# A lower bound from local energies: one C–S σ bond and three lone pairs of the anion CS[O-] with its C–S bond stretched to 2.15 Å

The anion CH₃OS⁻ (SMILES CS[O-]), with its C–S bond stretched from 1.86 to 2.15 Å. Its heavy atoms lie in the xy plane. We keep 8 electrons in 5 atom-centred combinations of RHF/6-31G orbitals, and freeze the other 26. They are 1 = pz(O), 2 = sp(C→S), 3 = p(S→C), 4 = p(O), 5 = pz(S). Only the Coulomb integrals (pp|qq) and the larger exchange integrals (pq|pq) are kept, and the mean field of the others is included in h. Off-diagonal elements of h that are smaller than 30 millihartree are dropped.

H = Σ h_pq E_pq + ½ Σ (pq|rs) (E_pq E_rs − δ_qr E_ps), where E_pq = a†_p↑ a_q↑ + a†_p↓ a_q↓. It is defined by these rounded integrals, in units of 10 millihartree, with h_pq = h_qp and (pq|rs) = (qp|rs) = (rs|pq). Any others are zero.
h11 = −325, h22 = −199, h33 = −257, h44 = −323, h55 = −242, h15 = −10, h23 = −19, h34 = 11
(11|11) = 76, (11|22) = 19, (11|33) = 29, (11|44) = 68, (11|55) = 28, (22|22) = 67, (22|33) = 33, (22|44) = 20, (22|55) = 26, (33|33) = 53, (33|44) = 30, (33|55) = 44, (44|44) = 75, (44|55) = 28, (55|55) = 47
(14|14) = 4, (35|35) = 3

Proved bounds are rounded outwards, and the gaps between them come from the printed numbers. Means, estimates and other approximate numbers below are rounded one at a time, so a list of them can miss its exact total in the last digit, and one that shows as zero may just be small. The bounds and gains that are used to compare choices come from unrounded coefficients, so a proof with rounded ones can differ from them. Choices that are combined are tuned again together, so their gains do not simply add.

The aim is to bound the lowest energy E with four up and four down electrons from below, using only a guess at the sizes of the ground state's amplitudes.

## A trial state

For an upper bound use a Gutzwiller state ψ. Start from the determinant with these molecular orbitals, given as unnormalized combinations of orbitals 1 to 5:
two electrons in each of (1, 0, 0, 0, 0), (0, 20, 11, −1, 0), (0, 3, −3, 20, 0) and (0, 0, 0, 0, 1)
Expand it in occupations of the original orbitals, and multiply each term by g_p for every doubly occupied p, with g = (0.65, 0.5, 1, 0.65, 0.65).
Let z1 be the number of electrons in orbital 1 minus one, m1 its up electrons minus its down electrons, and so on. Summing exactly over the determinants of ψ gives, after rounding,
⟨z⟩ ≈ (1.00, 0.22, −0.09, 0.87, 1.00)
⟨z²⟩ ≈ (1.00, 0.38, 0.39, 0.87, 1.00)
The off-diagonal elements of h contribute −41.512 to its energy and the rest of H −1174.448, both rounded up, so E ≤ −1215.96.

## One square for each pair of determinants

Choose any positive number u_I for each determinant I. If H connects I and J by the element t, take the vector v = u_J |I⟩ ± u_I |J⟩, with the sign of t. The nonnegative operator |t| v v†/(u_I u_J) has that same element, and has |t| u_J/u_I and |t| u_I/u_J on its diagonal. Subtracting one of these for every such pair leaves a diagonal operator, with the values
e_I = H_II − Σ_J |H_IJ| u_J/u_I, summed over J ≠ I.
So E is at least the lowest of these local energies, which is Barta's inequality. The off-diagonal elements of H are the h_pq, for an electron that moves between p and q, and the exchange integrals (pq|pq), for two opposite spins that change places or a pair that moves. Measure the local energies from −1184, the lowest H_II, and write a determinant by what each orbital holds.

Taking every u = 1 gives Gershgorin's bound.

The lowest local energies are those of these determinants, and of any with the same sum:
|2↑↓22⟩: 0 − 2·19 − 11 = −49
|2↑22↓⟩: 4 − 19 − 10 = −25
|22022⟩: 19 − 2·19 − 2·11 − 3 = −44
So E ≥ −1184 − 49 = −1233. The mean local energy, weighted by u², is about −1.60.
That mean is the energy of u itself when the signs are ignored, so no choice of u can give a bound above it.

## Improving the guess

Raising u for a determinant raises its own local energy and lowers its neighbours'. So u should grow where the local energy is lowest. Take u to be a product of factors g^f, like a Jastrow factor, where each f is a simple function of the occupations. These are the families to try:
- each orbital's charge: z1, z2, z3, z4, z5
- Gutzwiller factors: z1², z2², z3², z4², z5²
- spins across the strong hops: m1 m5, m2 m3, m3 m4
- charges across the strong hops: z1 z5, z2 z3, z3 z4
- both ends of a strong hop charged: z1² z5², z2² z3², z3² z4²
- other pairs of charges: z1 z3, z1 z4, z2 z5, z3 z5, z4 z5
- other coupled spins: m1 m4, m3 m5
A family is promising if it accounts for much of the variation in the local energy. So each round shows the share of its variance, weighted by u², that a least-squares fit gains from the family. But the bound depends only on the lowest local energies, so a family helps only if it tells those determinants from their neighbours. The last column is the lowest local energy with that family added, when all the g are tuned to make it highest (computed, not proved). We take the best by that column, for up to four rounds. After each choice we tune the g with a preference for values near 1, round them, and then adjust them in steps of 0.01 to raise the bound. That preference, as well as the rounding, can leave the bound below the value in the table.

## Round 1

| family | share of the variance | lowest local energy |
| --- | --- | --- |
| each orbital's charge | 80% | −41.5 |
| Gutzwiller factors | 60% | −38.1 |
| spins across the strong hops | 21% | −42.3 |
| charges across the strong hops | 56% | −40.1 |
| both ends of a strong hop charged | 51% | −47.1 |
| other pairs of charges | 65% | −41.5 |
| other coupled spins | 32% | −49.0 |

Take Gutzwiller factors. Tuning, rounding and adjusting the g gives
u = 1.02^(z2²) · 0.87^(z3²) · 2.21^(z4²)

The lowest local energies are those of these determinants, and of any with the same sum, where the ratios are shown rounded:
|2↑↓22⟩: 0 − 38·0.8874 − 11·0.3937 ≈ −38.05
|2↑2↓2⟩: 12 − 11·2.5402 − 19·1.1724 ≈ −38.22
|22022⟩: 19 − 38·1.1269 − 22·0.5201 − 3·1.0000 ≈ −38.26
So E ≥ −1184 − 38.27 = −1222.27. The mean local energy, weighted by u², is about −4.89.

## Round 2

| family | share of the variance | lowest local energy |
| --- | --- | --- |
| each orbital's charge | 48% | −32.1 |
| spins across the strong hops | 2% | −38.1 |
| charges across the strong hops | 33% | −32.3 |
| both ends of a strong hop charged | 2% | −38.1 |
| other pairs of charges | 41% | −32.1 |
| other coupled spins | 4% | −38.1 |

Take each orbital's charge. Tuning, rounding and adjusting the g gives
u = 0.7^(z2²) · 1.02^(z3²) · 0.77^(z4²) · 0.68^(z2) · 0.54^(z3) · 1.79^(z4) · 1.52^(z5)

The lowest local energies are those of these determinants, and of any with the same sum, where the ratios are shown rounded:
|2↑↓22⟩: 0 − 19·0.899 − 19·0.567 − 11·0.400 ≈ −32.25
|22022⟩: 19 − 38·1.1122 − 22·0.3841 − 3·0.1262 ≈ −32.09
|22↑↓2⟩: 21 − 11·2.6035 − 19·1.1571 − 11·0.2369 ≈ −32.23
So E ≥ −1184 − 32.26 = −1216.26. The mean local energy, weighted by u², is about −23.57.

## Round 3

| family | share of the variance | lowest local energy |
| --- | --- | --- |
| spins across the strong hops | 8% | −32.1 |
| charges across the strong hops | 8% | −32.1 |
| both ends of a strong hop charged | 8% | −32.1 |
| other pairs of charges | 11% | −32.1 |
| other coupled spins | 10% | −32.1 |

None of these beats the previous table's best by more than 2 millihartree, so stop.

## Where the slack is

The bound is about 0.30 below the upper bound. In ψ the squares account for 0.18 of that, and local energies above the lowest for 0.12. A perfect u would give about −1216.08 (computed, not proved), which is the lowest energy if every off-diagonal element of H is made negative. That is E itself, to these digits, so the fermions' signs cost nothing here.

## Result

So −1216.26 ≤ E ≤ −1215.96 is proved for this Hamiltonian. The window is 0.30 wide (about 3.0 millihartree). Diagonalizing in floating point gives E ≈ −1216.08, which isn't part of the proof.

# The same method for one Si–O π bond and three lone pairs of molecular silicon dioxide with its Si–O3 bond stretched to 1.95 Å

Molecular silicon dioxide (O₂Si, SMILES O=[Si]=O, with its heavy atoms numbered from the left), with its Si–O3 bond stretched from 1.49 to 1.95 Å. It lies along z. Bond lengths in Å: O1–Si 1.49. We keep 8 electrons in 5 atom-centred combinations of RHF/cc-pVDZ orbitals, and freeze the other 22. They are 1 = s(O3), 2 = px(O1), 3 = px(Si), 4 = px(O3), 5 = py(O3). Only the Coulomb integrals (pp|qq) and the larger exchange integrals (pq|pq) are kept, and the mean field of the others is included in h.

H = Σ h_pq E_pq + ½ Σ (pq|rs) (E_pq E_rs − δ_qr E_ps), where E_pq = a†_p↑ a_q↑ + a†_p↓ a_q↓. It is defined by these rounded integrals, in units of 10 millihartree, with h_pq = h_qp and (pq|rs) = (qp|rs) = (rs|pq). Any others are zero.
h11 = −487, h22 = −214, h33 = −201, h44 = −421, h55 = −412, h23 = −11, h24 = 2, h34 = −7
(11|11) = 80, (11|22) = 15, (11|33) = 23, (11|44) = 75, (11|55) = 72, (22|22) = 77, (22|33) = 30, (22|44) = 16, (22|55) = 16, (33|33) = 39, (33|44) = 24, (33|55) = 24, (44|44) = 77, (44|55) = 67, (55|55) = 72
(14|14) = 15, (15|15) = 14, (45|45) = 4

The aim is to bound the lowest energy E with four up and four down electrons from below, using only a guess at the sizes of the ground state's amplitudes.

## A trial state

For an upper bound use a Gutzwiller state ψ. Start from the determinant with these molecular orbitals, given as unnormalized combinations of orbitals 1 to 5:
two electrons in each of (1, 0, 0, 0, 0), (0, 4, 1, 0, 0), (0, −1, 2, 20, 0) and (0, 0, 0, 0, 1)
Expand it in occupations of the original orbitals, and multiply each term by g_p for every doubly occupied p, with g = (1, 0.5, 1, 0.5, 1).
Summing exactly over the determinants of ψ gives, after rounding,
⟨z⟩ ≈ (1.00, 0.66, −0.58, 0.92, 1.00)
⟨z²⟩ ≈ (1.00, 0.68, 0.63, 0.92, 1.00)
The off-diagonal elements of h contribute −21.26 to its energy and the rest of H −1776.81, both rounded up, so E ≤ −1798.07.

## One square for each pair of determinants

The off-diagonal elements of H are the h_pq, for an electron that moves between p and q, and the exchange integrals (pq|pq), for two opposite spins that change places or a pair that moves. Measure the local energies from −1784, the lowest H_II, and write a determinant by what each orbital holds.

Taking every u = 1 gives Gershgorin's bound.

The lowest local energies are those of these determinants, and of any with the same sum:
|22022⟩: 0 − 2·11 − 2·7 = −36
|2↑↓22⟩: 14 − 2·11 − 7 − 2 = −17
|22↑↓2⟩: 24 − 2·7 − 11 − 2 = −3
So E ≥ −1784 − 36 = −1820. The mean local energy, weighted by u², is about 65.68.

## Improving the guess

Take u to be a product of factors g^f, like a Jastrow factor, where each f is a simple function of the occupations. These are the families to try:
- each orbital's charge: z1, z2, z3, z4, z5
- Gutzwiller factors: z1², z2², z3², z4², z5²
- spins across the strong hops: m2 m3, m3 m4
- charges across the strong hops: z2 z3, z3 z4
- both ends of a strong hop charged: z2² z3², z3² z4²
- other pairs of charges: z1 z3, z1 z4, z1 z5, z3 z5, z4 z5
- other coupled spins: m1 m4, m1 m5, m2 m4, m4 m5
The last column is the lowest local energy with that family added, when all the g are tuned to make it highest (computed, not proved).

## Round 1

| family | share of the variance | lowest local energy |
| --- | --- | --- |
| each orbital's charge | 93% | −15.3 |
| Gutzwiller factors | 67% | −20.9 |
| spins across the strong hops | 24% | −24.7 |
| charges across the strong hops | 67% | −19.6 |
| both ends of a strong hop charged | 41% | −25.8 |
| other pairs of charges | 77% | −15.3 |
| other coupled spins | 44% | −36.0 |

Take each orbital's charge. Tuning, rounding and adjusting the g gives
u = 1.05^(z1) · 0.94^(z2) · 0.5^(z3) · 1.96^(z4) · 1.02^(z5)

The lowest local energies are those of these determinants, and of any with the same sum, where the ratios are shown rounded:
|22022⟩: 0 − 22·0.532 − 14·0.255 ≈ −15.27
|2↑↓22⟩: 14 − 11·1.880 − 11·0.532 − 7·0.255 − 2·0.480 ≈ −15.28
|22↑↓2⟩: 24 − 7·3.920 − 11·0.532 − 2·2.085 − 7·0.255 ≈ −15.25
So E ≥ −1784 − 15.28 = −1799.28. The mean local energy, weighted by u², is about 23.54.

## Round 2

| family | share of the variance | lowest local energy |
| --- | --- | --- |
| Gutzwiller factors | 4% | −14.1 |
| spins across the strong hops | 0% | −14.4 |
| charges across the strong hops | 0% | −14.4 |
| both ends of a strong hop charged | 6% | −15.2 |
| other pairs of charges | 3% | −15.3 |
| other coupled spins | 2% | −15.3 |

Take Gutzwiller factors. Tuning, rounding and adjusting the g gives
u = 1.02^(z1) · 1.27^(z2) · 0.43^(z3) · 1.79^(z4) · 1.01^(z5) · 0.7^(z2²) · 0.94^(z4²)

The lowest local energies are those of these determinants, and of any with the same sum, where the ratios are shown rounded:
|22022⟩: 0 − 22·0.4837 − 14·0.2556 ≈ −14.22
|2↑↓22⟩: 14 − 11·2.067 − 11·0.237 − 7·0.256 − 2·0.528 ≈ −14.19
|22↑↓2⟩: 24 − 7·3.913 − 11·0.484 − 2·1.893 − 7·0.226 ≈ −14.08
So E ≥ −1784 − 14.22 = −1798.22. The mean local energy, weighted by u², is about 17.29.

## Round 3

| family | share of the variance | lowest local energy |
| --- | --- | --- |
| spins across the strong hops | 2% | −14.1 |
| charges across the strong hops | 2% | −14.1 |
| both ends of a strong hop charged | 2% | −14.1 |
| other pairs of charges | 2% | −14.1 |
| other coupled spins | 2% | −14.1 |

None of these beats the previous table's best by more than 2 millihartree, so stop.

## Where the slack is

The bound is about 0.15 below the upper bound. In ψ the squares account for 0.11 of that, and local energies above the lowest for 0.03. Rounding accounts for the remaining 0.01. A perfect u would give about −1798.12 (computed, not proved), which is the lowest energy if every off-diagonal element of H is made negative. That is E itself, to these digits, so the fermions' signs cost nothing here.

## Result

So −1798.22 ≤ E ≤ −1798.07 is proved for this Hamiltonian. The window is 0.15 wide (about 1.5 millihartree). Diagonalizing in floating point gives E ≈ −1798.12, which isn't part of the proof.

# The same method for 8 electrons in 6 orbitals of the triplet C=CC([N])=O

The triplet C₃H₃NO (SMILES C=CC([N])=O, with its heavy atoms numbered from the left). Bond lengths in Å: C3–N 1.27; C3–O 1.23. We keep 8 electrons in 6 atom-centred combinations of ROHF/6-31G* orbitals of the triplet, and freeze the other 28. They are 1 = sp(N), 2 = p(C3), 3 = p(O), 4 = p′(O), 5 = p(N), 6 = p′(N). Only the Coulomb integrals (pp|qq) and the larger exchange integrals (pq|pq) are kept, and the mean field of the others is included in h. Off-diagonal elements of h that are smaller than 20 millihartree are dropped.

H = Σ h_pq E_pq + ½ Σ (pq|rs) (E_pq E_rs − δ_qr E_ps), where E_pq = a†_p↑ a_q↑ + a†_p↓ a_q↓. It is defined by these rounded integrals, in units of 10 millihartree, with h_pq = h_qp and (pq|rs) = (qp|rs) = (rs|pq). Any others are zero.
h11 = −354, h22 = −282, h33 = −332, h44 = −334, h55 = −335, h66 = −332, h14 = −2, h23 = −17, h25 = −17, h35 = 4
(11|11) = 77, (11|22) = 30, (11|33) = 20, (11|44) = 21, (11|55) = 65, (11|66) = 62, (22|22) = 65, (22|33) = 38, (22|44) = 37, (22|55) = 36, (22|66) = 35, (33|33) = 80, (33|44) = 70, (33|55) = 23, (33|66) = 24, (44|44) = 75, (44|55) = 24, (44|66) = 25, (55|55) = 72, (55|66) = 62, (66|66) = 66
(15|15) = 10, (16|16) = 9, (34|34) = 4, (56|56) = 3

The aim is to bound the lowest energy E with five up and three down electrons from below, using only a guess at the sizes of the ground state's amplitudes.

## A trial state

For an upper bound use a Gutzwiller state ψ. Start from the determinant with these molecular orbitals, given as unnormalized combinations of orbitals 1 to 6:
two electrons in each of (1, 0, 0, 0, 0, 0), (0, 11, 20, 0, 10, 0) and (0, 0, 0, 1, 0, 0)
one up electron in each of (0, 1, −3, 0, 5, 0) and (0, 0, 0, 0, 0, 1)
Expand it in occupations of the original orbitals, and multiply each term by g_p for every doubly occupied p, with g = (1, 1, 0.4, 1, 0.4, 1).
Summing exactly over the determinants of ψ gives, after rounding,
⟨z⟩ ≈ (1.00, −0.15, 0.19, 1.00, −0.04, 0.00)
⟨z²⟩ ≈ (1.00, 0.37, 0.29, 1.00, 0.16, 0.00)
The off-diagonal elements of h contribute −42.27 to its energy and the rest of H −1552.42, both rounded up, so E ≤ −1594.69.

## One square for each pair of determinants

The off-diagonal elements of H are the h_pq, for an electron that moves between p and q, and the exchange integrals (pq|pq), for two opposite spins that change places or a pair that moves. Measure the local energies from −1563, the lowest H_II, and write a determinant by what each orbital holds.

Taking every u = 1 gives Gershgorin's bound.

The lowest local energies are those of these determinants, and of any with the same sum:
|2↓↑2↑↑⟩: 0 − 4·17 = −68
|2↓2↑↑↑⟩: 4 − 3·17 − 4 − 2 = −53
|2↑2↑↓↑⟩: 7 − 3·17 − 4 − 3 − 2 = −53
So E ≥ −1563 − 68 = −1631. The mean local energy, weighted by u², is about 26.25.

## Improving the guess

Take u to be a product of factors g^f, like a Jastrow factor, where each f is a simple function of the occupations. These are the families to try:
- each orbital's charge: z1, z2, z3, z4, z5, z6
- Gutzwiller factors: z1², z2², z3², z4², z5², z6²
- each orbital's spin: m1, m2, m3, m4, m5, m6
- spins across the strong hops: m2 m3, m2 m5
- charges across the strong hops: z2 z3, z2 z5
- both ends of a strong hop charged: z2² z3², z2² z5²
- other pairs of charges: z1 z5, z1 z6, z2 z4, z2 z6, z3 z4, z5 z6
- other coupled spins: m1 m4, m1 m5, m1 m6, m3 m4, m3 m5, m5 m6
The last column is the lowest local energy with that family added, when all the g are tuned to make it highest (computed, not proved).

## Round 1

| family | share of the variance | lowest local energy |
| --- | --- | --- |
| each orbital's charge | 51% | −68.0 |
| Gutzwiller factors | 20% | −54.5 |
| each orbital's spin | 1% | −56.6 |
| spins across the strong hops | 5% | −50.2 |
| charges across the strong hops | 23% | −59.6 |
| both ends of a strong hop charged | 10% | −59.6 |
| other pairs of charges | 21% | −68.0 |
| other coupled spins | 0% | −54.0 |

Take spins across the strong hops. Tuning, rounding and adjusting the g gives
u = 0.88^(m2 m3) · 0.84^(m2 m5)

The lowest local energies are those of these determinants, and of any with the same sum, where the ratios are shown rounded:
|2↓↑2↑↑⟩: 0 − 68·0.7392 ≈ −50.27
|2022↑↑⟩: 10 − 17·1.35281 − 21·1.00000 − 17·0.95455 ≈ −50.23
|202↑2↑⟩: 31 − 34·1.1905 − 34·1.1364 − 2·1.0000 ≈ −50.11
So E ≥ −1563 − 50.27 = −1613.27. The mean local energy, weighted by u², is about 23.75.

## Round 2

| family | share of the variance | lowest local energy |
| --- | --- | --- |
| each orbital's charge | 52% | −42.4 |
| Gutzwiller factors | 17% | −46.7 |
| each orbital's spin | 3% | −47.8 |
| charges across the strong hops | 27% | −47.5 |
| both ends of a strong hop charged | 8% | −47.5 |
| other pairs of charges | 21% | −45.7 |
| other coupled spins | 2% | −47.0 |

Take each orbital's charge. Tuning, rounding and adjusting the g gives
u = 0.77^(m2 m3) · 0.79^(m2 m5) · 1.35^(z1) · 0.79^(z2) · 1.06^(z3) · 0.9^(z5)

The lowest local energies are those of these determinants, and of any with the same sum, where the ratios are shown rounded:
|2↑↓2↑↑⟩: 0 − 17·1.308 − 17·0.726 − 4·1.148 − 4·0.828 ≈ −42.48
|2↓↑2↑↑⟩: 0 − 17·0.8162 − 17·0.6930 − 17·0.5340 − 17·0.4534 ≈ −42.44
|2↑↑2↓↑⟩: 3 − 17·1.17 − 17·0.90 − 4·1.21 − 4·0.87 − 3·0.62 ≈ −42.37
So E ≥ −1563 − 42.49 = −1605.49. The mean local energy, weighted by u², is about 8.38.

## Round 3

| family | share of the variance | lowest local energy |
| --- | --- | --- |
| Gutzwiller factors | 9% | −39.6 |
| each orbital's spin | 2% | −41.3 |
| charges across the strong hops | 6% | −41.9 |
| both ends of a strong hop charged | 0% | −41.9 |
| other pairs of charges | 25% | −42.4 |
| other coupled spins | 3% | −41.2 |

Take Gutzwiller factors. Tuning, rounding and adjusting the g gives
u = 0.77^(m2 m3) · 0.76^(m2 m5) · 1.83^(z1) · 0.56^(z2) · 0.82^(z3) · 1.21^(z4) · 0.67^(z5) · 1.43^(z6) · 1.4^(z1²) · 1.09^(z2²) · 0.84^(z3²) · 0.74^(z4²) · 0.92^(z5²)

The lowest local energies are those of these determinants, and of any with the same sum, where the ratios are shown rounded:
|2↑↓2↑↑⟩: 0 − 17·1.3583 − 17·0.6335 − 4·0.9583 − 4·0.6397 ≈ −40.25
|202↑2↑⟩: 31 − 34·1.0967 − 34·0.9687 − 2·0.3495 ≈ −39.92
|↑0222↑⟩: 36 − 34·1.0967 − 34·0.9687 − 2·2.8613 ≈ −39.95
So E ≥ −1563 − 40.26 = −1603.26. The mean local energy, weighted by u², is about 3.26.

## Round 4

| family | share of the variance | lowest local energy |
| --- | --- | --- |
| each orbital's spin | 2% | −39.4 |
| charges across the strong hops | 6% | −37.4 |
| both ends of a strong hop charged | 3% | −37.5 |
| other pairs of charges | 26% | −35.2 |
| other coupled spins | 3% | −39.2 |

Take other pairs of charges. Tuning, rounding and adjusting the g gives
u = 0.71^(m2 m3) · 0.78^(m2 m5) · 1.62^(z1) · 0.44^(z2) · 1.12^(z3) · 1.51^(z4) · 0.7^(z5) · 1.22^(z6) · 1.07^(z1²) · 1.32^(z2²) · 0.72^(z3²) · 0.96^(z4²) · 0.65^(z5²) · 0.7^(z1 z5) · 0.73^(z1 z6) · 1.08^(z2 z4) · 1.18^(z2 z6) · 0.63^(z3 z4) · 0.71^(z5 z6)

The lowest local energies are those of these determinants, and of any with the same sum, where the ratios are shown rounded:
|2022↑↑⟩: 10 − 17·1.2796 − 17·0.7785 − 17·0.4776 − 4·0.6269 ≈ −35.61
|20↑22↑⟩: 29 − 17·2.0410 − 17·1.0289 − 4·1.5951 − 17·0.3673 ≈ −35.81
|202↑2↑⟩: 31 − 34·1.342 − 34·0.582 − 2·0.697 ≈ −35.81
So E ≥ −1563 − 35.82 = −1598.82. The mean local energy, weighted by u², is about −10.49.

## Where the slack is

The bound is about 4.13 below the upper bound. In ψ the squares account for 3.68 of that, and local energies above the lowest for 0.44. Rounding accounts for the remaining 0.01. A perfect u would give about −1598.04 (computed, not proved), which is the lowest energy if every off-diagonal element of H is made negative. The rest of the way to E is the price of ignoring the signs, which can't all be favourable around every loop of moves.

## Result

So −1598.82 ≤ E ≤ −1594.69 is proved for this Hamiltonian. The window is 4.13 wide (about 41 millihartree). Diagonalizing in floating point gives E ≈ −1594.85, which isn't part of the proof.